Carrying a lower bound's operators from one geometry to the next: 8 electrons in 7 orbitals of Zn(O)H⁻ with its Zn–H bond stretched to 1.80 Å

Zn(O)H⁻, linear at the metal, with its Zn–H bond stretched from 1.58 to 1.80 Å. It lies along z. Bond lengths in Å: Zn–O 1.63. We keep 8 electrons in 7 localized RHF/def2-SVP orbitals, and freeze the other 32. Filled in the mean field: 1 = σ(Zn–O), 2 = px(O), 3 = py(O), 4 = σ(Zn–H). Empty: 5 = σ*(Zn–H), 6 = px(Zn), 7 = py(Zn).

Let a_p and b_p remove an up and a down electron from orbital p, and E_pq = a_p†a_q + b_p†b_q. Then H = Σ h_pq E_pq + ½ Σ (pq|rs) (E_pq E_rs − δ_qr E_ps) is defined by these rounded integrals, with h_pq = h_qp and (pq|rs) = (qp|rs) = (rs|pq). Any others are set to zero. That can drop small repulsion integrals, apart from their mean field, which we add to h. With that and the rounding, this H is only a model of the active space. Energies are in millihartree.
h11 = −4010, h22 = −3416, h33 = −3416, h44 = −1788, h55 = −1586, h66 = −1951, h77 = −1951, h14 = −26, h15 = 313, h26 = 523, h37 = 523, h45 = −68
(11|11) = 758, (11|22) = 615, (11|33) = 615, (11|44) = 197, (11|55) = 260, (11|66) = 357, (11|77) = 357, (22|22) = 661, (22|33) = 598, (22|44) = 172, (22|55) = 229, (22|66) = 334, (22|77) = 317, (33|33) = 661, (33|44) = 172, (33|55) = 229, (33|66) = 317, (33|77) = 334, (44|44) = 493, (44|55) = 450, (44|66) = 262, (44|77) = 262, (55|55) = 454, (55|66) = 297, (55|77) = 297, (66|66) = 356, (66|77) = 317, (77|77) = 356
(12|12) = 83, (13|13) = 83, (15|15) = 20, (16|16) = 17, (17|17) = 17, (23|23) = 31, (26|26) = 66, (37|37) = 66, (45|45) = 112, (46|46) = 18, (47|47) = 18, (56|56) = 33, (57|57) = 33, (67|67) = 20
(11|15) = −87, (11|26) = −104, (11|37) = −104, (11|45) = 33, (22|15) = −68, (22|26) = −140, (22|37) = −122, (22|45) = 26, (33|15) = −68, (33|26) = −122, (33|37) = −140, (33|45) = 26, (44|14) = −9, (44|15) = 30, (44|26) = 25, (44|37) = 25, (44|45) = −104, (55|15) = 22, (55|26) = 16, (55|37) = 16, (55|45) = −85, (66|45) = 35, (77|45) = 35
(12|16) = −10, (12|46) = 8, (12|56) = 11, (13|17) = −10, (13|47) = 8, (13|57) = 11, (14|45) = 13, (15|26) = 25, (15|37) = 25, (15|45) = −8, (16|46) = 8, (16|56) = 12, (17|47) = 8, (17|57) = 12, (23|27) = −9, (23|36) = −9, (23|67) = 9, (26|37) = 54, (46|56) = 22, (47|57) = 22

E₀ is the lowest energy of this finite-basis H for 8 electrons with total spin 0. ⟨H⟩ is linear in the moments γ_pq = ⟨E_pq⟩ and Γ(pq|rs) = ⟨E_pq E_rs⟩ − δ_qr γ_ps, the spin-free one- and two-electron reduced density matrices (RDMs). As H is real, we can take the state to be real, with γ_pq = γ_qp and Γ(pq|rs) = Γ(rs|pq) = Γ(qp|sr). Minimizing ⟨H⟩ over all values of the moments that meet a chosen set of necessary conditions is a semidefinite program, and gives a lower bound (the variational 2-RDM method, or bootstrap).

Our operators are the excitations E_pq, the triplet excitations M_pq = √6 b_p†a_q, the singlet pairs S_pq = b_q a_p + b_p a_q, the triplet pairs T_pq = √6 a_q a_p, the hole pairs S† and T†, and c_p = √2 a_p and c†. The square roots only clear fractions. Averaging a state over all directions of its spin leaves γ and Γ unchanged, so we always do so, for trial states too. Then γ and Γ determine the averages of our operators' products. Normal ordering gives
⟨E_pq†E_rs⟩ = δ_pr γ_qs + Γ(qp|rs)
⟨M_pq†M_rs⟩ = 3δ_pr γ_qs − Γ(qp|rs) − 2Γ(qs|rp)
⟨S_pq†S_rs⟩ = Γ(pr|qs) + Γ(ps|qr)
⟨T_pq†T_rs⟩ = Γ(pr|qs) − Γ(ps|qr)
For holes, add 2δ_pq w_rs + 2δ_rs w_pq − δ_ps w_rq − δ_rq w_ps to each Γ(pq|rs), where w = δ − γ.

The N-representability conditions that we impose are:
- Sum rules, two for the number of electrons and one for the total spin: Σ γ_pp = 8, Σ_r Γ(pq|rr) = 7γ_pq and Σ_r Γ(pr|rq) = −2γ_pq.
- Box bounds: 0 ≤ γ_pp ≤ 2, 0 ≤ Γ(pp|qq) ≤ 4, and any other γ is within ±1 and Γ within ±2.
- ⟨A†A⟩ ≥ 0 for each single operator A above.
- The square O†O has ⟨O†O⟩ ≥ 0 for every real combination O of the operators in a chosen basis, so that their moment matrix ⟨A†B⟩ is positive semidefinite. It has a block for each type of operator, and the constant 1 counts as type E. Complete blocks give the P (S, T), Q (S†, T†) and G (E, M) conditions.

This H is small enough to diagonalize, so we do that first. To make a trial state, we take the main kets of the exact lowest state, and optimize and round their amplitudes. This trial state, which we don't normalize, gives an upper bound. In its kets, pq creates the singlet pair a_p†b_q† + a_q†b_p†, and pp creates a_p†b_p†.
ψ = 200|11 22 33 44⟩ − 21|11 22 33 55⟩ − 15|11 22 44 77⟩ − 15|11 33 44 66⟩ − 13|11 26 37 44⟩ + 9|11 22 37 44⟩ + 9|11 26 33 44⟩ + 4|11 26 44 77⟩ + 4|11 37 44 66⟩ − 3|15 22 37 44⟩ − 3|15 26 33 44⟩ − 2|11 22 33 66⟩ − 2|11 22 33 77⟩ + 2|11 22 55 77⟩ + 2|11 33 55 66⟩ − |11 22 37 55⟩ − |11 26 33 55⟩ + |11 26 37 55⟩ − |14 22 33 55⟩ + |15 22 44 77⟩ + |15 26 37 44⟩ + |15 33 44 66⟩ − |22 33 44 55⟩
Its energy is U ≈ −13644.474, and its correlation energy, counted from its first ket, is 39. The orbitals hold 2.00, 1.97, 1.97, 1.98, 0.02, 0.03 and 0.03 electrons. By the gap we mean U minus the lower bound, and by a gain or loss a rise or fall of the lower bound. We also solve with complete blocks beforehand, and use that bound and E₀ to judge our progress and decide when to stop.

We start from the 150 operators that come nearest to annihilating ψ, and add 6 by a quick search that, after each solve, takes the candidate with the highest estimated gain per operator. That gives this basis:
Block E: all but the constant, E11, E22, E33, E44, E51, E52, E53, E54, E61, E63, E64, E71, E72 and E74
Block M: all but M51, M52, M53, M54, M61, M62, M63, M64, M71, M72, M73 and M74
Block S: all but S11, S12, S13, S14, S22, S23, S24, S33 and S34
Block S†: all but S56†, S57† and S67†
Block T: all but T12, T13, T14, T23, T24 and T34
Block T†: all but T56†, T57† and T67†
Block c: c5, c6, c7
Block c†: c1†, c2†, c3†, c4†
The bound is then −13683.8.

At each step we look for single operators or small groups that would rule out the current minimizer, and shortlist them, mainly by cheap estimates that use ψ. We try each candidate by solving again, and keep the one that raises the bound most per operator. Those that we show or work through are picked afterwards: the winner, and a sample that favours large gains and violations. Choices are made before rounding, and ties or very near ties are broken arbitrarily. Gains, losses and computed bounds follow from the rounded gaps, so a very small gain or loss shows as zero. Moments, matrix entries, weights and other diagnostics are each rounded from unrounded values, so they can disagree in the last digits, or show as zero when small. Numbers are computed in floating point unless they are called proved. Proved bounds are rounded outwards, and the windows between them come from the printed numbers, as do percentages. By the minimizer we mean the optimal moments, taken near their analytic centre if they aren't unique.

In tables, O combines the new operators, and perhaps some already in the basis, so that its square has a negative average at the minimizer.

Steps 1 to 3, showing only what we keep:
step | gap | add | O | ⟨O†O⟩ | in ψ | gain
1 | 39.3 | E22 | E26 + 0.3 E73 − 0.2 E22 | −0.17 | 0.18 | 10.7
2 | 28.59 | E44 | E37 − 0.7 E22 + 0.7 E44 + 0.3 E62 | −0.12 | 0.12 | 13.71
3 | 14.88 | 1 | E44 + 0.8 E55 − 0.5 E22 − 1 | −0.011 | 0.016 | 3.35

The dual solution is a certificate: it writes ⟨H⟩ as the bound plus nonnegative terms, such as weighted squares. A term's slack is its value in ψ, so the slacks add up to the gap and show where the bound, or ψ, falls short. In a tight certificate, an operator's square can therefore have a large weight only if the operator nearly annihilates ψ. A certificate's split into squares isn't unique, so squares that we quote in different places can come from different splits. If a square averages to −v at the minimizer, forcing it up to zero should raise the bound by about kv²/2, where k is its stiffness. A new operator often gains more than that, since it allows other squares too. One extra solve gives the stiffness of every square: 1/k = gᵀ(∇²Φ)⁻¹g, where g is the gradient of that average with respect to the independent moments, and Φ = −μ Σ log det is the interior-point solver's barrier, summed over the blocks and scalar inequalities, at the central path's point with μ = gap/200. These estimates can be a poor guide, so we leave them out at steps where box bounds account for much of the gap, and out of a step's table, or its set of worked examples, if that has an estimate far above the gap.

Step 4. The gap is 11.53. We try 26 candidates, and show 7.
Terms with most slack, taking at most one from each block: the square of E15 + 0.85 E44 + 0.71 E55 − 1.73 + … with weight 170 has 3.2; the square of S14† + 0.72 S11† + 0.5 S44† − 0.33 S45† + … with weight 79 has 1.3; the square of T23† − 0.18 T27† + 0.13 T36† with weight 67 has 1.0.
add | lowest eigenvector of the enlarged matrix | eigenvalue −v | eigenvector's square in ψ | k | kv²/2 | gain
E51 | 0.6 E26 + 0.6 E37 + 0.2 E15 + 0.08 E51 + … | −0.013 | 0.013 | 8500 | 0.72 | 2.59
M73 | 0.7 M37 + 0.5 M26 + 0.2 M15 − 0.08 M73 + … | −0.026 | 0.017 | 0.67 | <0.01 | 0.36
M74 | 0.9 M17 − 0.2 M75 − 0.2 M57 − 0.03 M74 + … | −0.0035 | 0.0086 | 490 | <0.01 | 0.01
S14 | 0.5 S55 − 0.5 S66 − 0.5 S77 − 0.08 S14 + … | −0.012 | 0.018 | 1700 | 0.12 | 0.61
S22 | 0.9 S66 + 0.2 S26 − 0.2 S77 + 0.07 S22 + … | −0.015 | 0.0021 | 1000 | 0.11 | 0.32
S67† | S23† + 0.2 S67† + … | −0.047 | 0.020 | 0.30 | <0.01 | 0.00
T56† | 0.7 T16† − 0.6 T12† + 0.3 T25† − 0.04 T56† + … | −0.0068 | 0.0054 | 16 | <0.01 | 0.03
We keep E51, which moves an electron from σ(Zn–O) to σ*(Zn–H).

Steps 5 to 8, showing only what we keep:
step | gap | add | O | ⟨O†O⟩ | in ψ | gain
5 | 8.94 | M54 | M45 + 0.5 M22 + 0.5 M26 − 0.1 M54 | −0.021 | 0.0087 | 0.60
6 | 8.34 | M62 | M26 − 0.3 M66 − 0.07 M62 | −0.014 | 0.0006 | 0.48
7 | 7.86 | T67† | T23† + 0.06 T67† | −0.013 | 0.0064 | 0.90
8 | 6.96 | S67† | S23† + 0.2 S67† | −0.041 | 0.039 | 1.99

With 8 operators added, the gap is 4.97. We stop here, and accept this gap against the 2.970 that complete blocks would leave. We try removing each operator in turn, and drop 73 that add little. We keep these, with a gap of 5.36:
Block E: all but E11, E21, E25, E31, E33, E35, E43, E45, E52, E53, E54, E61, E63, E64, E71, E72 and E74
Block M: M11, M14, M15, M22, M26, M33, M37, M41, M45, M54, M55, M62, M66, M77
Block S: S26, S37, S44, S45, S55, S66, S77
Block S†: all but S24†, S46†, S47†, S56† and S57†
Block T†: all but T14†, T15†, T26†, T45†, T46†, T56† and T57†

The sum-of-squares certificate for the conditions that we chose, rounded to rational numbers and verified in exact arithmetic, proves E₀ ≥ −13649.84. These are some of its main squares:
weight | operator | slack
136 | E44 + 0.94 E55 + 0.54 E26 − 2.11 + … | 0.4
108 | S44† + 0.16 S15† + 0.11 S55† + 0.03 S66† + … | 0.3
65 | M77 + 0.97 M33 + 0.95 M66 + 0.9 M22 + … | 0.02
65 | E37 + 0.44 E26 + 0.43 E66 + 0.35 E77 + … | 0.2
The sum E44 + E55 counts the electrons in σ(Zn–H) and σ*(Zn–H) together, and that number fluctuates much less than its parts: its variance is 0.0029 in ψ, against 0.044 for E44 alone.
To see why S44† and S55† go together, note that S44†|11 22 33 55⟩ = S55†|11 22 33 44⟩. These kets have amplitudes −21 and 200 in ψ, so they cancel in S44† + 0.1 S55†. Its square averages to 0.0010 in ψ, against 0.044 for S44† alone.
The sum M33 + M77 is √6 times the spin-lowering operator of py(O) and py(Zn) together, whose spins largely cancel: its square averages to 0 in ψ, against 0.066 for M77 alone.

With the trial state, we have proved −13649.84 ≤ E₀ ≤ −13644.47, a window of 5.37, or 14% of ψ's correlation energy. Our earlier diagonalization gave E₀ ≈ −13645.21, so the lower bound is off by 4.63 and the upper by 0.74.

The next geometry: 8 electrons in 7 orbitals of Zn(O)H⁻ with its Zn–H bond stretched to 2.40 Å. The orbitals are now 1 = σ(Zn–O), 2 = px(O), 3 = py(O), 4 = σ(Zn–H), 5 = σ*(O–Zn–H), 6 = px(Zn), 7 = py(Zn). We number each geometry's orbitals to match the last as well as we can, by their names, integrals and mean-field density, and carry each operator over by those numbers. H now has these integrals:
h11 = −3856, h22 = −3405, h33 = −3405, h44 = −1546, h55 = −1869, h66 = −1886, h77 = −1886, h14 = 54, h15 = −532, h26 = 523, h37 = 523, h45 = 140
(11|11) = 721, (11|22) = 599, (11|33) = 599, (11|44) = 172, (11|55) = 306, (11|66) = 354, (11|77) = 354, (22|22) = 669, (22|33) = 605, (22|44) = 150, (22|55) = 268, (22|66) = 331, (22|77) = 314, (33|33) = 669, (33|44) = 150, (33|55) = 268, (33|66) = 314, (33|77) = 331, (44|44) = 448, (44|55) = 344, (44|66) = 221, (44|77) = 221, (55|55) = 352, (55|66) = 296, (55|77) = 296, (66|66) = 356, (66|77) = 316, (77|77) = 356
(12|12) = 74, (13|13) = 74, (15|15) = 54, (16|16) = 19, (17|17) = 19, (23|23) = 32, (26|26) = 64, (37|37) = 64, (45|45) = 89, (46|46) = 11, (47|47) = 11, (56|56) = 39, (57|57) = 39, (67|67) = 20
(11|14) = −16, (11|15) = 136, (11|26) = −94, (11|37) = −94, (11|45) = −46, (22|14) = −14, (22|15) = 117, (22|26) = −139, (22|37) = −121, (22|45) = −37, (33|14) = −14, (33|15) = 117, (33|26) = −121, (33|37) = −139, (33|45) = −37, (44|15) = −30, (44|26) = 19, (44|37) = 19, (44|45) = 93, (55|45) = 19, (66|45) = −46, (77|45) = −46
(12|25) = 11, (12|56) = −19, (13|35) = 11, (13|57) = −19, (14|15) = −9, (14|26) = 8, (14|37) = 8, (14|45) = −10, (15|26) = −44, (15|37) = −44, (16|25) = −8, (16|46) = 8, (16|56) = −17, (17|35) = −8, (17|47) = 8, (17|57) = −17, (23|27) = −9, (23|36) = −9, (23|67) = 8, (26|37) = 52, (46|56) = −19, (47|57) = −19

As before, we first diagonalize H, solve with complete blocks, and make a trial state:
ψ = 500|11 22 33 44⟩ − 73|11 22 33 55⟩ − 35|11 22 44 77⟩ − 35|11 33 44 66⟩ − 30|11 26 37 44⟩ + 23|11 22 37 44⟩ + 23|11 26 33 44⟩ − 15|11 22 33 45⟩ − 14|22 33 44 55⟩ + 13|15 22 37 44⟩ + 13|15 26 33 44⟩ + 9|11 26 44 77⟩ + 9|11 37 44 66⟩ − 6|11 22 37 55⟩ + 6|11 22 55 77⟩ − 6|11 26 33 55⟩ + 6|11 33 55 66⟩ + 5|11 26 37 55⟩ − 5|15 22 44 77⟩ − 5|15 33 44 66⟩ + 4|14 22 33 66⟩ + 4|14 22 33 77⟩ − 4|15 26 37 44⟩ − 4|22 33 44 66⟩ − 4|22 33 44 77⟩ − 3|12 33 44 56⟩ − 3|13 22 44 57⟩ + 3|22 37 44 55⟩ + 3|26 33 44 55⟩ + |11 26 37 45⟩
Its energy is U ≈ −13223.306, and its correlation energy, counted from its first ket, is 46. The orbitals hold 1.99, 1.97, 1.97, 1.96, 0.05, 0.03 and 0.03 electrons.

With the same 91 operators, the bound is −13267.6 and the gap is 44.3. This is what removing some of them would lose, for the last H and for this one:
operator | loss before | loss now
E12 | 44.0 | 44.8
E22 | 0.04 | 0.1
E37 | 20.49 | 34.1
E57 | 0.27 | 0.9
E73 | 16.64 | 26.0
E76 | 0.16 | 0.2
M15 | 0.11 | 30.8
S26 | 0.06 | 0.2
S37 | 0.08 | 0.4
S45† | 0.38 | 12.5

Step 1. The gap is 44.3. We try 29 candidates, and show 9.
Slack in each block or other part of the certificate, leaving out any that rounds to zero: box bounds 32.6, single operators 0.2, E 3.8, M 2.6, S 0.8, S† 3.5, T† 0.8.
Terms with most slack: 16(2 − Γ(17|35)) has 33.
(a) The minimizer has Γ(17|35) = 2 (−0.04 in ψ; coefficient −16 in ⟨H⟩, counting every term with this moment), γ33 = 1.95, γ55 = 0.08, Γ(11|55) = 0.11, Γ(15|37) = 0.18, Γ(15|51) = −0.04, Γ(33|77) = 0.04 and Γ(37|73) = 0.03. For O = M15 + 0.5 M73,
⟨O†O⟩ = [3γ55 − 2Γ(11|55) − Γ(15|51)] + 0.25[3γ33 − 2Γ(33|77) − Γ(37|73)] − [Γ(15|37) + 2Γ(17|35)] = 0.06 + 1.44 − 4.18 = −2.68, against 1.4 in ψ.
Adding M73 would constrain Γ(17|35), whose box-bound term has slack 32.6. It gains 31.8.
(b) The minimizer has γ11 = 1.98 and γ77 = 0.05. For O = M37 + 0.5 M51,
⟨O†O⟩ = [3γ77 − 2Γ(33|77) − Γ(37|73)] + 0.25[3γ11 − 2Γ(11|55) − Γ(15|51)] − [Γ(15|37) + 2Γ(17|35)] = 0.04 + 1.44 − 4.18 = −2.70, against 1.5 in ψ.
Adding M51 would constrain Γ(17|35), whose box-bound term has slack 32.6. It gains 32.1.
(c) The minimizer has Γ(17|35) = 2 (−0.04 in ψ; coefficient −16 in ⟨H⟩). For A = S13† and B = S57†,
⟨A†A⟩ = 2 − γ11 − γ33 + Γ(11|33) + Γ(13|31) = 0.00
⟨A†B⟩ = Γ(15|37) + Γ(17|35) = 2.18, ⟨B†B⟩ = 2 − γ55 − γ77 + Γ(55|77) + Γ(57|75) = 1.90
So O = A − 0.7B has ⟨O†O⟩ = −2.1, against 0.85 in ψ.
Adding S57† would constrain Γ(17|35), whose box-bound term has slack 32.6. It gains 33.5.
Gains from other candidates: E53 → 30.0; M17 and M53 → 28.7; S14 and S15 → 1.1; S56† → 2.8; T13 and T57 → 13.8; T57† → 25.2.
We keep S57†, which puts a singlet pair into σ*(O–Zn–H) and py(Zn). Note that S13†|15 22 37 44⟩ = S57†|11 22 33 44⟩ and S13†|13 22 44 57⟩ = −2 S57†|11 22 33 44⟩. In ψ, |15 22 37 44⟩, |13 22 44 57⟩ and |11 22 33 44⟩ have amplitudes 13, −3 and 500, so they cancel in S13† − 0.038 S57†. Its square averages to 0.00073 in ψ, against 0.0032 for S13† alone. The new certificate has S57† in the square of S13† − 0.12 S17† + 0.07 S35† − 0.05 S57†, with weight 148, and its cross terms with S57† supply all of the coefficient −16 of Γ(17|35) in ⟨H⟩.

Step 2. The gap is 10.79. We try 31 candidates, and show 9.
Terms with most slack: the square of S14† + 0.75 S11† + 0.44 S44† − 0.4 S15† + … with weight 49 has 1.9; the square of M15 − 0.36 M26 − 0.25 M14 − 0.22 M11 + … with weight 37 has 1.6; the square of E15 − 0.9 E44 − 0.83 E26 + 1.87 + … with weight 104 has 1.4.
(a) The minimizer has Γ(16|52) = 0.017 (0.000 in ψ; coefficient −16 in ⟨H⟩), Γ(25|52) = −0.070 (−0.051 in ψ; coefficient 0 in ⟨H⟩), γ55 = 0.074, γ66 = 0.045 and Γ(16|61) = −0.040. For O = E16 − E25,
⟨O†O⟩ = [γ66 + Γ(16|61)] + [γ55 + Γ(25|52)] − 2Γ(16|52) = 0.005 + 0.004 − 0.034 = −0.025, against 0.0031 in ψ.
Adding E25 would give the enlarged matrix the lowest eigenvalue −0.016, whose eigenvector's square has stiffness 480, which suggests a gain of 0.06. It gains 0.11.
(b) The minimizer has Γ(16|25) = 0.15 (−0.04 in ψ; coefficient −16 in ⟨H⟩) and Γ(11|22) = 3.88 (3.92 in ψ). For A = S12† and B = S56†,
⟨A†A⟩ = 2 − γ11 − γ22 + Γ(11|22) + Γ(12|21) = 0.002
⟨A†B⟩ = Γ(15|26) + Γ(16|25) = 0.32, ⟨B†B⟩ = 2 − γ55 − γ66 + Γ(55|66) + Γ(56|65) = 1.92
So O = A − 0.2B has ⟨O†O⟩ = −0.049, against 0.052 in ψ.
Adding S56† would give eigenvalue −0.051 and stiffness 1700, so we expect 2.2. It gains 3.25.
(c) The minimizer has Γ(56|56) = −0.0052 (0.000 in ψ; coefficient 39 in ⟨H⟩), Γ(45|45) = −0.3057 (−0.285 in ψ; coefficient 89 in ⟨H⟩), Γ(46|46) = −0.0286 (0.000 in ψ; coefficient 11 in ⟨H⟩), Γ(11|11) = 1.96, Γ(14|14) = 0.013, Γ(15|15) = −0.073, Γ(16|16) = −0.052, Γ(44|44) = 1.932, Γ(55|55) = 0.0579 and Γ(66|66) = 0.0166. For O = S55 + 0.7 S66 + 0.17 S44 + 0.06 S11,
⟨O†O⟩ = 2Γ(55|55) + 0.98Γ(66|66) + 0.0578Γ(44|44) + 0.0072Γ(11|11) + 2.8Γ(56|56) + 0.68Γ(45|45) + 0.24Γ(15|15) + 0.476Γ(46|46) + 0.168Γ(16|16) + 0.0408Γ(14|14) = 0.2578 (diagonal) − 0.2618 (cross terms) = −0.0040, against 0.019 in ψ.
Adding S11 would give eigenvalue −0.0094 and stiffness 4900, so we expect 0.22. It gains 0.24.
Gains from other candidates: E45 → 0.15; E53 → 0.11; M16 and M52 → 0.18; M51 → 1.59; S46† → 0.13; T14† → 0.09.
We keep S56†, which puts a singlet pair into σ*(O–Zn–H) and px(Zn). Note that S12†|15 26 33 44⟩ = S56†|11 22 33 44⟩ and S12†|12 33 44 56⟩ = −2 S56†|11 22 33 44⟩. In ψ, |15 26 33 44⟩, |12 33 44 56⟩ and |11 22 33 44⟩ have amplitudes 13, −3 and 500, so they cancel in S12† − 0.038 S56†. Its square averages to 0.00073 in ψ, against 0.0032 for S12† alone. The new certificate has S56† in the square of S12† − 0.24 S16† + 0.08 S25† − 0.05 S56†, with weight 176, and its cross terms with S56† supply all of the coefficient −16 of Γ(16|25) in ⟨H⟩.

With 2 operators added, the gap is 7.54. We stop here, and accept this gap against the 3.87 that complete blocks would leave. We try removing each operator in turn, and drop 13 that add little. We keep these, with a gap of 8.04:
Block E: all but E11, E21, E22, E24, E25, E31, E33, E34, E35, E42, E43, E45, E52, E53, E54, E61, E63, E64, E71, E72 and E74
Block M: M11, M14, M26, M37, M41, M45, M54, M55, M66, M77
Block S: S26, S37, S44, S45, S55, S66, S77
Block S†: all but S24†, S34†, S46† and S47†
Block T†: T12†, T13†, T16†, T17†, T23†, T25†, T27†, T35†, T36†, T67†

The sum-of-squares certificate for the conditions that we chose, rounded to rational numbers and verified in exact arithmetic, proves E₀ ≥ −13231.35. These are some of its main squares:
weight | operator | slack
118 | E15 − 0.66 E44 − 0.6 E26 + 1.46 + … | 0.9
59 | E26 + 0.63 E44 + 0.56 E77 − 1.4 + … | 0.2
51 | E37 + 0.52 E66 + 0.46 E44 − 1.03 + … | 0.1
37 | M45 − 0.38 M11 − 0.35 M55 + 0.29 M66 + … | 0.6
Since E15 puts an electron into the nearly full σ(Zn–O), it nearly annihilates ψ, and its square averages to only 0.016 there.

With the trial state, we have proved −13231.35 ≤ E₀ ≤ −13223.30, a window of 8.05, or 18% of ψ's correlation energy. Our earlier diagonalization gave E₀ ≈ −13224.01, so the lower bound is off by 7.34 and the upper by 0.71.

The next geometry: 8 electrons in 7 orbitals of Zn(O)H⁻ with its Zn–H bond stretched to 3.40 Å. The orbitals are now 1 = σ(Zn–O), 2 = px(O), 3 = py(O), 4 = σ(Zn–H), 5 = σ*(Zn–O), 6 = px(Zn), 7 = py(Zn). H now has these integrals:
h11 = −3614, h22 = −3392, h33 = −3392, h44 = −1286, h55 = −2316, h66 = −1820, h77 = −1820, h14 = 130, h15 = 788, h26 = 520, h37 = 520, h45 = −199
(11|11) = 656, (11|22) = 573, (11|33) = 573, (11|44) = 140, (11|55) = 436, (11|66) = 351, (11|77) = 351, (22|22) = 678, (22|33) = 614, (22|44) = 122, (22|55) = 402, (22|66) = 329, (22|77) = 312, (33|33) = 678, (33|44) = 122, (33|55) = 402, (33|66) = 312, (33|77) = 329, (44|44) = 423, (44|55) = 184, (44|66) = 167, (44|77) = 167, (55|55) = 349, (55|66) = 312, (55|77) = 312, (66|66) = 357, (66|77) = 317, (77|77) = 357
(12|12) = 61, (13|13) = 61, (15|15) = 122, (16|16) = 23, (17|17) = 23, (23|23) = 32, (25|25) = 19, (26|26) = 61, (35|35) = 19, (37|37) = 61, (45|45) = 37, (56|56) = 44, (57|57) = 44, (67|67) = 20
(11|14) = −28, (11|15) = −171, (11|26) = −82, (11|37) = −82, (11|45) = 53, (22|14) = −27, (22|15) = −172, (22|26) = −138, (22|37) = −120, (22|45) = 47, (33|14) = −27, (33|15) = −172, (33|26) = −120, (33|37) = −138, (33|45) = 47, (44|15) = 19, (44|26) = 11, (44|37) = 11, (44|45) = −77, (55|14) = −11, (55|15) = −80, (55|26) = −41, (55|37) = −41, (55|45) = 31, (66|45) = 40, (77|45) = 40
(12|25) = −16, (12|56) = 28, (13|35) = −16, (13|57) = 28, (14|15) = 20, (14|26) = 11, (14|37) = 11, (15|26) = 68, (15|37) = 68, (15|45) = −10, (16|25) = 15, (16|56) = 24, (17|35) = 15, (17|57) = 24, (26|37) = 50, (46|56) = 12, (47|57) = 12

As before, we first diagonalize H, solve with complete blocks, and make a trial state:
ψ = 500|11 22 33 44⟩ − 41|22 33 44 55⟩ − 31|11 22 44 77⟩ − 31|11 33 44 66⟩ + 27|11 22 37 44⟩ + 27|11 26 33 44⟩ − 27|11 26 37 44⟩ − 19|11 22 33 55⟩ − 19|15 22 37 44⟩ − 19|15 26 33 44⟩ − 13|11 22 44 55⟩ − 13|11 33 44 55⟩ + 10|12 33 44 56⟩ + 10|13 22 44 57⟩ − 8|14 22 33 55⟩ + 7|11 26 44 77⟩ + 7|11 37 44 66⟩ + 6|15 22 44 77⟩ + 6|15 33 44 66⟩ − 6|22 33 44 66⟩ − 6|22 33 44 77⟩ + 5|11 22 33 45⟩ + 5|22 37 44 55⟩ + 5|26 33 44 55⟩ + 4|15 26 37 44⟩ + 2|26 37 44 55⟩ − |12 37 44 56⟩ − |13 26 44 57⟩ − |26 44 55 77⟩ − |37 44 55 66⟩
Its energy is U ≈ −12721.915, and its correlation energy, counted from its first ket, is 57. The orbitals hold 1.96, 1.96, 1.96, 2.00, 0.04, 0.04 and 0.04 electrons.

With the same 80 operators, the bound is −12738.73 and the gap is 16.81. This is what removing some of them would lose, for the last H and for this one:
operator | loss before | loss now
E13 | 44.8 | 55.3
E16 | 7.05 | 11.14
E26 | 48.1 | 90.5
E27 | 0.36 | 0.45
E55 | 30.4 | 31.0
M11 | 0.94 | 0.32
M45 | 25.8 | 21.5
M66 | 37.1 | 27.4

Step 1. The gap is 16.81. We try 29 candidates, and show 10.
Slack by part: single operators 0.4, E 6.6, M 2.2, S 0.4, S† 6.7, T† 0.5.
(a) The minimizer has γ45 = 0.053 (0.018 in ψ; coefficient −398 in ⟨H⟩) and Γ(33|45) = −0.02 (0.04 in ψ; coefficient 94 in ⟨H⟩). For A = T34† and B = T35†,
⟨A†A⟩ = 6 − 3γ33 − 3γ44 + Γ(33|44) − Γ(34|43) = 0.05
⟨A†B⟩ = −3γ45 + Γ(33|45) − Γ(34|53) = −0.16, ⟨B†B⟩ = 6 − 3γ33 − 3γ55 + Γ(33|55) − Γ(35|53) = 0.12
So O = A + 0.8B has ⟨O†O⟩ = −0.13, against 0.061 in ψ.
Adding T34† would give eigenvalue −0.10 and stiffness 0.047, so we expect less than 0.01. It gains 0.00.
(b) The minimizer has Γ(45|66) = 0.13 (0.00 in ψ; coefficient 80 in ⟨H⟩), Γ(45|77) = 0.13 (0.00 in ψ; coefficient 80 in ⟨H⟩), γ55 = 0.07, γ66 = 0.06, γ77 = 0.06, Γ(45|54) = −0.05, Γ(66|66) = 0.01, Γ(66|77) = 0.04 and Γ(77|77) = 0.01. For O = E45 − 0.6 E66 − 0.6 E77,
⟨O†O⟩ = [γ55 + Γ(45|54)] + 0.36[γ66 + Γ(66|66)] + 0.36[γ77 + Γ(77|77)] − 1.2Γ(45|66) − 1.2Γ(45|77) + 0.72Γ(66|77) = 0.02 + 0.03 + 0.03 − 0.16 − 0.16 + 0.03 = −0.21, against 0.046 in ψ.
Adding E45 would give eigenvalue −0.15 and stiffness 0.86, so we expect 0.01. It gains 2.70.
(c) The minimizer has γ55 = 0.073 (0.041 in ψ) and γ77 = 0.065 (0.036 in ψ). For A = T17†, B = T35† and C = T57†,
⟨A†A⟩ = 6 − 3γ11 − 3γ77 + Γ(11|77) − Γ(17|71) = 0.105
⟨A†B⟩ = Γ(13|75) − Γ(15|73) = −0.093, ⟨B†B⟩ = 6 − 3γ33 − 3γ55 + Γ(33|55) − Γ(35|53) = 0.118
⟨A†C⟩ = −3γ15 + Γ(15|77) − Γ(17|75) = 0.21, ⟨B†C⟩ = 3γ37 + Γ(35|57) − Γ(37|55) = 0.41, ⟨C†C⟩ = 6 − 3γ55 − 3γ77 + Γ(55|77) − Γ(57|75) = 5.66
So O = A + B − 0.1C has ⟨O†O⟩ = −0.030, against 0.025 in ψ.
Adding T57† would give eigenvalue −0.017 and stiffness 710, so we expect 0.10. It gains 0.27.
Gains from other candidates: E11 → 1.64; M44 → 0.98; M51 → 1.32; M62 → 0.31; S11, S14 and S15 → 1.13; S11 and S15 → 1.11; S34† → 0.09.
We keep E45, which moves an electron from σ*(Zn–O) to σ(Zn–H). Since E45 puts an electron into the nearly full σ(Zn–H), it nearly annihilates ψ, and its square averages to only 0.0036 there. The new certificate has E45 in the square of E45 − 0.96 E44 − 0.75 E15 + 1.84 + …, with weight 20, and its cross terms with E45 supply −38 of the coefficient −154 of Γ(44|45) in ⟨H⟩.

Step 2. The gap is 14.11. We try 30 candidates, and show 12.
Terms with most slack: the square of E15 + 0.78 E44 + 0.74 E26 − 1.76 + … with weight 125 has 2.3; the square of S15† + 0.72 S11† + 0.42 S26† + 0.42 S37† + … with weight 25 has 1.9.
(a) The minimizer has γ14 = 0.0135 (0.004 in ψ; coefficient 260 in ⟨H⟩), γ55 = 0.064 (0.041 in ψ), Γ(14|55) = −0.003 (0.007 in ψ; coefficient −22 in ⟨H⟩), γ11 = 1.9543, Γ(11|11) = 1.935, Γ(11|14) = 0.003, Γ(11|55) = 0.050, Γ(14|41) = −1.948 and Γ(55|55) = 0.05. For O = E41 + 0.5 E11 + 0.3 E55 − 1,
⟨O†O⟩ = [γ11 + Γ(14|41)] + 0.25[γ11 + Γ(11|11)] + 0.09[γ55 + Γ(55|55)] + 1 + Γ(11|14) + 0.6Γ(14|55) − 2γ14 + 0.3Γ(11|55) − γ11 − 0.6γ55 = 1.9889 (diagonal) − 2.0035 (cross terms) = −0.0146, against 0.0053 in ψ.
Adding E11 would give eigenvalue −0.012 and stiffness 2800, so we expect 0.20. It gains 1.39.
(b) The minimizer has γ77 = 0.056 (0.036 in ψ) and γ14 = 0.013 (0.004 in ψ; coefficient 260 in ⟨H⟩). For A = T47†, B = T17† and C = T35†,
⟨A†A⟩ = 6 − 3γ44 − 3γ77 + Γ(44|77) − Γ(47|74) = 0.011
⟨A†B⟩ = −3γ14 + Γ(14|77) − Γ(17|74) = −0.045, ⟨B†B⟩ = 6 − 3γ11 − 3γ77 + Γ(11|77) − Γ(17|71) = 0.10
⟨A†C⟩ = Γ(34|57) − Γ(37|54) = −0.017, ⟨B†C⟩ = Γ(13|75) − Γ(15|73) = −0.100, ⟨C†C⟩ = 6 − 3γ33 − 3γ55 + Γ(33|55) − Γ(35|53) = 0.12
So O = A + 0.8B + 0.6C has ⟨O†O⟩ = −0.070, against 0.011 in ψ.
Adding T47† would give eigenvalue −0.037 and stiffness 230, so we expect 0.16. It gains 0.28.
Gains from other candidates: E43 → 0.03; E54 → 0.74; E71 → 0.42; M15 → 0.41; M51 → 0.81; S11 → 0.59; S11 and S15 → 1.01; S11, S15 and S33 → 1.17; S15 → 0.32; S33 → 0.15.
We keep E11, which counts the electrons in σ(Zn–O). The sum E11 + E55 counts the electrons in σ(Zn–O) and σ*(Zn–O) together, and that number fluctuates much less than its parts: its variance is 0.012 in ψ, against 0.048 for E11 alone.

Steps 3 to 7, showing only what we keep:
step | gap | add | O | ⟨O†O⟩ | in ψ | gain
3 | 12.72 | E54 | E15 − 0.8 E26 − 0.8 E45 + 0.1 E11 − 0.1 E54 | −0.020 | 0.019 | 0.67
4 | 12.05 | S11 | S66 + S77 + 0.8 S55 + 0.2 S11 | −0.050 | 0.11 | 0.61
5 | 11.44 | S15 | S66 + 0.7 S15 + 0.6 S26 + 0.06 S11 | −0.019 | 0.031 | 0.40
6 | 11.04 | M51 | M41 − 0.7 M26 − 0.7 M37 + 0.1 M51 | −0.026 | 0.057 | 0.42
7 | 10.62 | S22 | S66 + 0.5 S55 + 0.1 S11 + 0.1 S22 | −0.020 | 0.020 | 0.25

With 7 operators added, the gap is 10.37. We stop here, and accept this gap against the 4.96 that complete blocks would leave. We try removing each operator in turn, and drop E23, M41 and S44, which add little. The gap is then 10.52.

The sum-of-squares certificate for the conditions that we chose, rounded to rational numbers and verified in exact arithmetic, proves E₀ ≥ −12732.44. These are some of its main squares:
weight | operator | slack
201 | E15 + 0.66 E44 + 0.54 E66 − 1.54 + … | 1.5
112 | S11† − 0.3 S15† + 0.14 S33† + 0.14 S22† + … | 0.6
70 | E37 + 0.48 E55 + 0.44 E66 − 1.59 + … | 0.6
63 | E26 + 0.44 E77 + 0.39 E55 − 1.3 + … | 0.4

With the trial state, we have proved −12732.44 ≤ E₀ ≤ −12721.91, a window of 10.53, or 18% of ψ's correlation energy. Our earlier diagonalization gave E₀ ≈ −12722.74, so the lower bound is off by 9.70 and the upper by 0.83.

Here is a summary, with the gap that each H has if we give it the final basis, or complete blocks:
Zn–H in Å | gap at first | added | dropped | kept | gap then | with the final basis | with complete blocks
1.8 | 39.3 | 8 | 73 | 91 | 5.36 | 70.3 | 2.970
2.4 | 44.3 | 2 | 13 | 80 | 8.04 | 8.97 | 3.87
3.4 | 16.81 | 7 | 3 | 84 | 10.52 | 10.52 | 4.96